Periodic minorants for the fluxonium potential 0.125φ² + 16 cos φ + 1.6 cos 2φ

A Josephson junction shunted by an inductor, at half a flux quantum, has H = 4n² + V in units of its charging energy, with V = 0.125φ² + 16 cos φ + 1.6 cos 2φ. Here n = −i d/dφ, and φ runs over the whole line. Bound the two lowest levels, E₀ and E₁.

Bounds, including those on π² and E₁ − E₀, are rounded outwards (lower ones down, upper ones up). Gaps come from the printed numbers.

Replacing the cosines by −17.6 leaves an oscillator of frequency √2, so E₀ ≥ −16.90 and E₁ ≥ −15.48. To do better, take a whole number M, put z = cos(φ/M), and keep the first J of the positive terms in φ² = M²[2(1 − z) + (1/3)(1 − z)² + (4/45)(1 − z)³ + …], for |φ| ≤ πM. Neumann cuts at ±πM only lower the levels, so in each parity the lesser of the inner level and the least V outside is a lower bound. With M = 4, V > 2 outside, as π² > 9.8, and J = 1 gives V ≥ 204.8z⁸ − 409.6z⁶ + 384z⁴ − 179.2z² − 4z + 21.6 inside. The inner problem's lowest even and odd states ψ have the sign of a factor G, so μₜ = ∫zᵗGψ dφ are moments of a positive measure (Handy and Bessis). Write (H − E)Gh(z) = GR, with primes for d/dz. Then ∫GRψ dφ = 0 is their recursion.
For E₀, with G = 1 and μ₀ = 1:
  R = (0.25z² − 0.25)h″ + 0.25zh′ + (204.8z⁸ − 409.6z⁶ + 384z⁴ − 179.2z² − 4z + 21.6 − E)h
  204.8μₜ₊₈ − 409.6μₜ₊₆ + 384μₜ₊₄ − 179.2μₜ₊₂ − 4μₜ₊₁ + [0.05(5t² + 432) − E]μₜ − 0.25t(t − 1)μₜ₋₂ = 0
  μ₈ = (−108 + 5E + 20μ₁ + 896μ₂ − 1920μ₄ + 2048μ₆)/1024
  μ₉ = (−437μ₁ + 20Eμ₁ + 80μ₂ + 3584μ₃ − 7680μ₅ + 8192μ₇)/4096
  μ₁₀ = (−427 + 20E + 80μ₁ + 3358μ₂ + 10Eμ₂ + 40μ₃ − 5888μ₄ + 4352μ₆)/2048
At E = −10,
  h = z⁶ − 2z⁵ + z⁴ − 0.2z³ + 0.45z² − 0.322z + 0.0727
  h′ = 6z⁵ − 10z⁴ + 4z³ − 0.6z² + 0.9z − 0.322
  h″ = 30z⁴ − 40z³ + 12z² − 1.2z + 0.9
  R = 204.8z¹⁴ − 409.6z¹³ − 204.8z¹² + 778.24z¹¹ + 66.56z¹⁰ − 752.0256z⁹ + 35.36896z⁸ + 409.4912z⁷ + 12.42208z⁶ − 167.508z⁵ − 23.8232z⁴ + 59.1324z³ − 0.06984z² − 10.2465z + 2.07232
R is positive for −1 < z < 1, with minimum 9.9×10⁻⁴ at z ≈ 0.760. As h > 0 too, the local energy E + R/h exceeds E, and E₀ > −10 (Barta).
For E₁, with G = sin(φ/8) and μ₀ = 1:
  R = (0.25z² − 0.25)h″ + (0.5z + 0.25)h′ + (204.8z⁸ − 409.6z⁶ + 384z⁴ − 179.2z² − 4z + 21.6625 − E)h
  204.8μₜ₊₈ − 409.6μₜ₊₆ + 384μₜ₊₄ − 179.2μₜ₊₂ − 4μₜ₊₁ + [0.0125(20t² + 20t + 1733) − E]μₜ + 0.25tμₜ₋₁ − 0.25t(t − 1)μₜ₋₂ = 0
  μ₈ = (−1733 + 80E + 320μ₁ + 14336μ₂ − 30720μ₄ + 32768μ₆)/16384
  μ₉ = (−20 − 1773μ₁ + 80Eμ₁ + 320μ₂ + 14336μ₃ − 30720μ₅ + 32768μ₇)/16384
  μ₁₀ = (−3426 + 160E + 600μ₁ + 26819μ₂ + 80Eμ₂ + 320μ₃ − 47104μ₄ + 34816μ₆)/16384
At E = −9,
  h = z⁸ − 3.8z⁶ + 2.7z⁵ + 1.66z⁴ − 2.54z³ + 1.24z² − 0.2864z + 0.03055
  h′ = 8z⁷ − 22.8z⁵ + 13.5z⁴ + 6.64z³ − 7.62z² + 2.48z − 0.2864
  h″ = 56z⁶ − 114z⁴ + 54z³ + 19.92z² − 15.24z + 2.48
  R = 204.8z¹⁶ − 1187.84z¹⁴ + 552.96z¹³ + 2280.448z¹² − 1626.112z¹¹ − 2064.384z¹⁰ + 2014.52928z⁹ + 865.41514z⁸ − 1324.69056z⁷ − 15.04278z⁶ + 435.88915z⁵ − 109.24205z⁴ − 50.97987z³ + 28.66754z² − 4.61714z + 0.245139375
R is positive for −1 < z < 1, with minimum 8.4×10⁻⁵ at z ≈ 0.781. Also h > 0, so E₁ > −9.

The table has the best bounds found for other M and J too, each with an exactly checked h. Diagonalization guides the choice of M, E and the highest moment, and the times leave out the lower orders run first. The gap is from E₀'s lower bound to its best upper bound, which is given below, relative to E₁ − E₀ ≈ 0.00146.

M | J | highest moment in either parity | E₀ ≥ | E₁ ≥ | gap | seconds
4 | 1 | 32 | −8.719 | −8.718 | 50 | 1
4 | 2 | 32 | −8.6536 | −8.6522 | 5.2 | 1
5 | 1 | 40 | −8.694 | −8.692 | 33 | 2
5 | 3 | 48 | −8.64636 | −8.64490 | 0.20 | 4
6 | 4 | 56 | −8.6460816 | −8.6446183 | 0.0052 | 9
7 | 8 | 64 | −8.646074047 | −8.64461075 | 4.0×10⁻⁵ | 16

For M = 5 and J = 3 the potential is (294912z¹⁰ − 737280z⁸ + 645120z⁶ + 92160z⁵ − 230400z⁴ − 115300z³ + 29475z² + 25500z + 2149)/360. Moments up to z¹², z¹⁶, z²⁰, z²⁴, z³², z⁴⁰ and z⁴⁸ give E₀ ≥ −13.1, −9.25, −8.91, −8.662, −8.64682, −8.64637 and −8.64636.

From above, a Gaussian of variance v, and φ times it, have the energies
  1/v + 0.125v + 16 exp(−0.5v) + 1.6 exp(−2v)
  3/v + 0.375v + 16(1 − v) exp(−0.5v) + 1.6(1 − 4v) exp(−2v)

oscillator states of each parity | v | E₀ ≤ | E₁ ≤
1 | 6 | 1.72 | −1.23
4 | 0.8 | −8.6372 | −8.626
12 | 0.8 | −8.64607379 | −8.64461047
45 | 1 | −8.646073989 | −8.64461062

So the best bounds put the transition energy E₁ − E₀ in [0.001463239, 0.001463427].